Onsager's bound for Bi¹⁴⁺

In atomic units and in the continuum, 69 electrons around a fixed charge 83 have H = Σ (pᵢ²/2 − 83/rᵢ) + Σ 1/rᵢⱼ, with 2346 pairs. Bound the lowest energy E.

Final and intermediate bounds are rounded outwards (lower ones down, upper ones up), with their coefficients rounded in the safe direction. Gaps and percentages come from the printed numbers.

1. Bare shells. The repulsion is positive and can be dropped. The levels −6889/(2n²), with 2n² places each, fill as 2, 8, 18, 32, 9, so E ≥ −(6889/2)·(2 + 8/4 + 18/9 + 32/16 + 9/25) ≥ −28800.

2. Screened shells. Let v = δ/(e^(δr) − 1). Lowering the centrifugal 1/r² to v² + δv makes −83v solvable (Eckart), with levels −(83/n − nδ/2)²/2 for all ℓ < n. Once n²δ ≥ 166 a level counts as 0, which is higher. Their filled sum is at least
S = −(83 − δ/2)² − 4(83/2 − δ)² − 9(83/3 − 3δ/2)² − 16(83/4 − 2δ)² = −27556 + 2490δ − 177δ²/2, if δ ≥ 6.64, which unbinds n = 5 and leaves 9 of the 69 at zero energy.
A cloud with potential Q(1/r − v) turns p²/2 − 83/r into Q/83 of the screened operator plus 1 − Q/83 of the bare one, and each is filled separately.

3. One kernel for everything. The kernel w = 1/r − v has a positive Fourier transform (Mathieu's inequality), and w(0) = δ/2. So the w-energy of 69 unit charges and a central −Q, self-energies included, isn't negative: Σ 1/rᵢⱼ ≥ QΣ w(rᵢ) − (69 + Q²)δ/4. Here and below, the rows show the best Q from a scan of integers, and a few others.
Q = 34: E ≥ (34/83)S − (49/83)·28800 − (69/4 + 1156/4)δ ≥ −28300 + 713.7δ − 36.26δ², at least −24790 for δ = 9.8.
Q = 45: E ≥ (45/83)S − (38/83)·28800 − (69/4 + 2025/4)δ ≥ −28130 + 826.5δ − 47.99δ², at least −24580 for δ = 8.6.
Q = 69: E ≥ (69/83)S − (14/83)·28800 − (69/4 + 4761/4)δ ≥ −27770 + 862.5δ − 73.58δ², at least −25300 for δ = 6.7.

4. Onsager's inequality. The kernel (1 − e^(−μr))/r < 1/r is positive definite, and completing its square about a potential u(r)/r with u(0) = 0 gives Σ 1/rᵢⱼ ≥ Σ u(rᵢ)/rᵢ − ½∫(u′² + u″²/μ²)dr − 69μ/2. For u = Q(1 − rv) the integral term is Q²(δ + δ³/(5μ²))(15 − π²)/36, and (15 − π²)/36 < 1/7. The best μ/δ is near (4Q²/2415)^(1/3).
Q = 34, μ = 1.2δ: E ≥ (34/83)S − (49/83)·28800 − (1156/7 + 1156/(35·1.2²) + 69·1.2/2)δ ≥ −28300 + 790.5δ − 36.26δ², at least −24000 for δ = 11.
Q = 51, μ = 1.6δ: E ≥ (51/83)S − (32/83)·28800 − (2601/7 + 2601/(35·1.6²) + 69·1.6/2)δ ≥ −28040 + 1074δ − 54.38δ², at least −22740 for δ = 9.9.
Q = 69, μ = 2δ: E ≥ (69/83)S − (14/83)·28800 − (4761/7 + 4761/(35·2²) + 69·2/2)δ ≥ −27770 + 1286δ − 73.58δ², at least −22160 for δ = 8.7.
Q = 77, μ = 2.1δ: E ≥ (77/83)S − (6/83)·28800 − (5929/7 + 5929/(35·2.1²) + 69·2.1/2)δ ≥ −27650 + 1352δ − 82.11δ², at least −22090 for δ = 8.2.

5. A trial state. For this bound, take the filling 1s² 2p⁶ 2s² 3d¹⁰ 3s² 3p⁶ 4f¹⁴ 4s² 4p⁶ 4d¹⁰ 5g⁹, which needn't be the atom's own. Average over determinants and drop exchange. By Newton's theorem each pair repels by at most ⟨1/r⟩ of its later member, so each subshell sees a point charge Z* and can be hydrogenic. Within a nodeless one there is a further factor 1 − C(4n, 2n)/16ⁿ, at most 5/8 for 1s, 0.73 for 2p, 0.78 for 3d, 0.81 for 4f and 0.83 for 5g. Some combination of hydrogenic 3d and 4d is orthogonal to the 3d already chosen, and serves as 4d with energy at most −Z*²/32; likewise for 2s, 3s, 3p, 4s and 4p.
1s²: Z* = 83 − 5/16 = 82.6875, energy −2·82.6875²/2 ≤ −6837
2p⁶: Z* = 83 − 2 − 2.5·0.73 = 79.175, energy −6·79.175²/8 ≤ −4701
2s²: Z* = 83 − 8 − 0.5 = 74.5, energy −2·74.5²/8 ≤ −1387
3d¹⁰: Z* = 83 − 10 − 4.5·0.78 = 69.49, energy −10·69.49²/18 ≤ −2682
3s²: Z* = 83 − 20 − 0.5 = 62.5, energy −2·62.5²/18 ≤ −434
3p⁶: Z* = 83 − 22 − 2.5 = 58.5, energy −6·58.5²/18 ≤ −1140
4f¹⁴: Z* = 83 − 28 − 6.5·0.81 = 49.735, energy −14·49.735²/32 ≤ −1082
4s²: Z* = 83 − 42 − 0.5 = 40.5, energy −2·40.5²/32 ≤ −102
4p⁶: Z* = 83 − 44 − 2.5 = 36.5, energy −6·36.5²/32 ≤ −249
4d¹⁰: Z* = 83 − 50 − 4.5 = 28.5, energy −10·28.5²/32 ≤ −253
5g⁹: Z* = 83 − 60 − 4·0.83 = 19.68, energy −9·19.68²/50 ≤ −69
The sum is −18936, and rounding up, E ≤ −18930.

Result: −22090 ≤ E ≤ −18930. Relative to the trial state's total binding, 18930, the gaps are 52.1% (no repulsion), 29.8% (Onsager, one kernel) and 16.7% (Onsager). Screening with Q = 77 closes 68.0% of the first gap.

Uncertified slack: at Q = 77 and δ = 8.2 the true one-particle levels are 1s² −3137, 2s² −577, 2p⁶ −571, 3s² −137, 3p⁶ −132, 3d¹⁰ −122, 4s² −23, 4p⁶ −19, 4d¹⁰ −12, 5s² −3.9, 5p⁶ −3.1, 5d¹⁰ −1.9, 6s² −1.8, 6p³ −1.5. They sum to about −13473, against (77/83)S − (6/83)·28800 ≈ −14224, so step 2 loses 751. A numerical mean field with exchange gives −20035, which is 1105 below the trial bound. That leaves 1304 of the gap 3160 to Onsager's step and that estimate's own error.

Second case. Onsager's bound for Th²¹⁺. 69 electrons around a fixed charge 90 have H = Σ (pᵢ²/2 − 90/rᵢ) + Σ 1/rᵢⱼ, with 2346 pairs.

1. Bare shells. The levels −4050/n², with 2n² places each, fill as 2, 8, 18, 32, 9, so E ≥ −4050·(2 + 8/4 + 18/9 + 32/16 + 9/25) ≥ −33860.

2. Screened shells. Their filled sum is at least
S = −(90 − δ/2)² − 4(45 − δ)² − 9(30 − 3δ/2)² − 16(45/2 − 2δ)² = −32400 + 2700δ − 177δ²/2, if δ ≥ 7.2, which unbinds n = 5 and leaves 9 of the 69 at zero energy.

3. Onsager's inequality. The kernel (1 − e^(−μr))/r < 1/r is positive definite, and completing its square about a potential u(r)/r with u(0) = 0 gives Σ 1/rᵢⱼ ≥ Σ u(rᵢ)/rᵢ − ½∫(u′² + u″²/μ²)dr − 69μ/2. The best μ/δ is near (4Q²/2415)^(1/3).
Q = 34, μ = 1.2δ: E ≥ (17/45)S − (28/45)·33860 − (1156/7 + 1156/(35·1.2²) + 69·1.2/2)δ ≥ −33310 + 790.5δ − 33.44δ², at least −28640 for δ = 12.
Q = 51, μ = 1.6δ: E ≥ (17/30)S − (13/30)·33860 − (2601/7 + 2601/(35·1.6²) + 69·1.6/2)δ ≥ −33040 + 1074δ − 50.15δ², at least −27300 for δ = 11.
Q = 69, μ = 2δ: E ≥ (23/30)S − (7/30)·33860 − (4761/7 + 4761/(35·2²) + 69·2/2)δ ≥ −32750 + 1286δ − 67.85δ², at least −26660 for δ = 9.5.
Q = 78, μ = 2.2δ: E ≥ (13/15)S − (2/15)·33860 − (6084/7 + 6084/(35·2.2²) + 69·2.2/2)δ ≥ −32600 + 1359δ − 76.7δ², at least −26590 for δ = 8.9.

4. A trial state.
1s²: Z* = 90 − 5/16 = 89.6875, energy −2·89.6875²/2 ≤ −8043
2p⁶: Z* = 90 − 2 − 2.5·0.73 = 86.175, energy −6·86.175²/8 ≤ −5569
2s²: Z* = 90 − 8 − 0.5 = 81.5, energy −2·81.5²/8 ≤ −1660
3d¹⁰: Z* = 90 − 10 − 4.5·0.78 = 76.49, energy −10·76.49²/18 ≤ −3250
3s²: Z* = 90 − 20 − 0.5 = 69.5, energy −2·69.5²/18 ≤ −536
3p⁶: Z* = 90 − 22 − 2.5 = 65.5, energy −6·65.5²/18 ≤ −1430
4f¹⁴: Z* = 90 − 28 − 6.5·0.81 = 56.735, energy −14·56.735²/32 ≤ −1408
4s²: Z* = 90 − 42 − 0.5 = 47.5, energy −2·47.5²/32 ≤ −141
4p⁶: Z* = 90 − 44 − 2.5 = 43.5, energy −6·43.5²/32 ≤ −354
4d¹⁰: Z* = 90 − 50 − 4.5 = 35.5, energy −10·35.5²/32 ≤ −393
5g⁹: Z* = 90 − 60 − 4·0.83 = 26.68, energy −9·26.68²/50 ≤ −128
The sum is −22912, and rounding up, E ≤ −22910.

Result: −26590 ≤ E ≤ −22910. Relative to the trial state's total binding, 22910, the gaps are 47.8% (no repulsion) and 16.1% (Onsager). Screening with Q = 78 closes 66.4% of the first gap.

Uncertified slack: at Q = 78 and δ = 8.9 the true one-particle levels are 1s² −3711, 2s² −700, 2p⁶ −694, 3s² −180, 3p⁶ −174, 3d¹⁰ −164, 4s² −40, 4p⁶ −36, 4d¹⁰ −28, 4f¹⁴ −15, 5s² −11, 5p⁶ −9.6, 5d¹ −7.1. They sum to about −16903, against (13/15)S − (2/15)·33860 ≈ −17844, so step 2 loses 941. A numerical mean field with exchange gives −24204, which is 1294 below the trial bound. That leaves 1445 of the gap 3680 to Onsager's step and that estimate's own error.